Closed-form bounds for an acyclic C₁₃H₁₅ radical in the Hubbard model

The molecule is C₁₃H₁₅, with the SMILES [CH2]C(=CC=C)C(=CC=C)C(=C)C=C. Its 13 carbons, numbered in that order, have one π orbital each, and the 12 bonds are 1–2–3–4–5, 6–7–8–9, 10–11, 12–13, 2–6, 6–10 and 10–12. The Hamiltonian is H = −t Σ hᵢⱼ + U Σ nᵢ↑nᵢ↓, where hᵢⱼ = Σσ (c†ᵢσ cⱼσ + h.c.) hops along a bond. Here t = 1 and U = 1, so energies are in units of t.

We bracket E₀, the lowest energy of this finite lattice model with 13 π electrons, from the bond graph and its spectrum. Working figures are rounded, while bounds come from interval arithmetic.

Bounds are rounded outwards (lower ones down, upper ones up), and working figures to the nearest. Gaps and percentages come from the printed bounds, and a percentage after “at least” is rounded down.

The graph is bipartite, with the seven atoms 1, 3, 5, 6, 8, 11 and 12 on one sublattice and six on the other, so by Lieb's theorem the ground state has spin 1/2. Its adjacency matrix A has one zero eigenvalue, and the others are ±x, where y = x² solves y⁶ − 12y⁵ + 52y⁴ − 102y³ + 91y² − 32y + 3 = 0. So x = 2.2393, 1.6876, 1.4821, 1.1292, 0.7225 and 0.3790. Dropping the repulsion gives E₀ ≥ −2Σx ≥ −15.280.

Langer and Mattis's bound splits H − 3.25 by spin, into two copies of Tσ + 0.25Σsᵢ(nᵢσ − ½), where Tσ is one spin's hopping and sᵢ = 2nᵢ,−σ − 1 = ±1 is conserved. With s the diagonal matrix of those signs, each is at least −½tr√(A² + 0.0625 − 0.25(As + sA)). Changing sign on one sublattice reverses only the last term, so by concavity it can be dropped:
E₀ ≥ 3.25 − tr√(A² + 0.0625) ≈ 3.25 − 2(2.2532 + 1.7060 + 1.5030 + 1.1565 + 0.7645 + 0.4540) − 0.25 = −12.6744, and the certified bound is E₀ ≥ −12.675.

Counting closed walks avoids the eigenvalues. From tr A² = 24, Jensen's inequality gives E₀ ≥ 3.25 − 13√(24/13 + 0.0625) ≥ −14.711. The graph has 12 bonds, 14 two-bond paths, 16 three-bond paths and three three-armed stars, so tr A⁴ = 2×12 + 4×14 = 80 and tr A⁶ = 2×12 + 12×14 + 6×16 + 12×3 = 324. The Gauss rule with these moments of y = x² has nodes at the roots of 116y² − 573y + 344, 0.6994 and 4.2403, with weights 8.7897 and 4.2103. It can only overestimate √(y + 0.0625), whose fourth derivative is negative, so E₀ ≥ −13.156, which recovers 76% of the 2.036 that Jensen lost.

For upper bounds, let the two spins fill the negative levels of −A with opposite staggered potentials ±Δ. At Δ = 0.1, with ω = √(x² + Δ²), each eigenvalue ±x contributes −x²/ω to the hopping energy and Δ/ω to the total staggered moment.

x | eigenvalues | ω | x²/ω | Δ/ω
2.2393 | 2 | 2.2415 | 2.2371 | 0.0446
1.6876 | 2 | 1.6906 | 1.6846 | 0.0592
1.4821 | 2 | 1.4855 | 1.4787 | 0.0673
1.1292 | 2 | 1.1336 | 1.1248 | 0.0882
0.7225 | 2 | 0.7294 | 0.7157 | 0.1371
0.3790 | 2 | 0.3920 | 0.3664 | 0.2551
0.0000 | 1 | 0.1000 | 0.0000 | 1.0000

The hopping energy is −15.2146, and the moment per atom is m = 0.17715. Each atom's double occupancy is (1 − mᵢ²)/4, and uneven moments only lower the total, so this spin-density wave's repulsion is at most 3.25(1 − m²) ≈ 3.1480, and E₀ ≤ −12.066. A self-consistent unrestricted determinant reaches −12.131, with |n↑ − n↓| = 0.43 (1), 0.41 (5), 0.38 (3), 0.10 (4), 0.08 (2), 0.06 (9), 0.05 (7), 0.03 (6, 11), 0.02 (8), 0.01 (10, 13) and 0.003 (12) on the atoms in brackets.

A product of singlets puts the two-electron ground state on 2–3, 4–5, 6–7, 8–9, 10–11 and 12–13 (0.5 − √4.25 = −1.5616 each), and leaves one electron on atom 1. The other six bonds average to zero, so E₀ ≤ −9.369.

With the unrestricted determinant, −12.675 ≤ E₀ ≤ −12.131, a gap of 4.5% of that state's binding energy from separate atoms. A matrix-product state of bond dimension 200 reaches −12.400, so at least 49% of that gap is on the upper side. Redoing the closed-form constructions at other U gives:

U | E₀ ≥ | ≤ spin-density wave | ≤ product of singlets | gap to the best of these
0.5 | −13.882 | −13.664 | −10.593 | 1.6%
2 | −10.720 | −9.100 | −7.416 | 18%
4 | −8.027 | −5.513 | −4.970 | 46%
8 | −5.135 | −2.932 | −2.832 | 75%
16 | −2.861 | −1.491 | −1.477 | 92%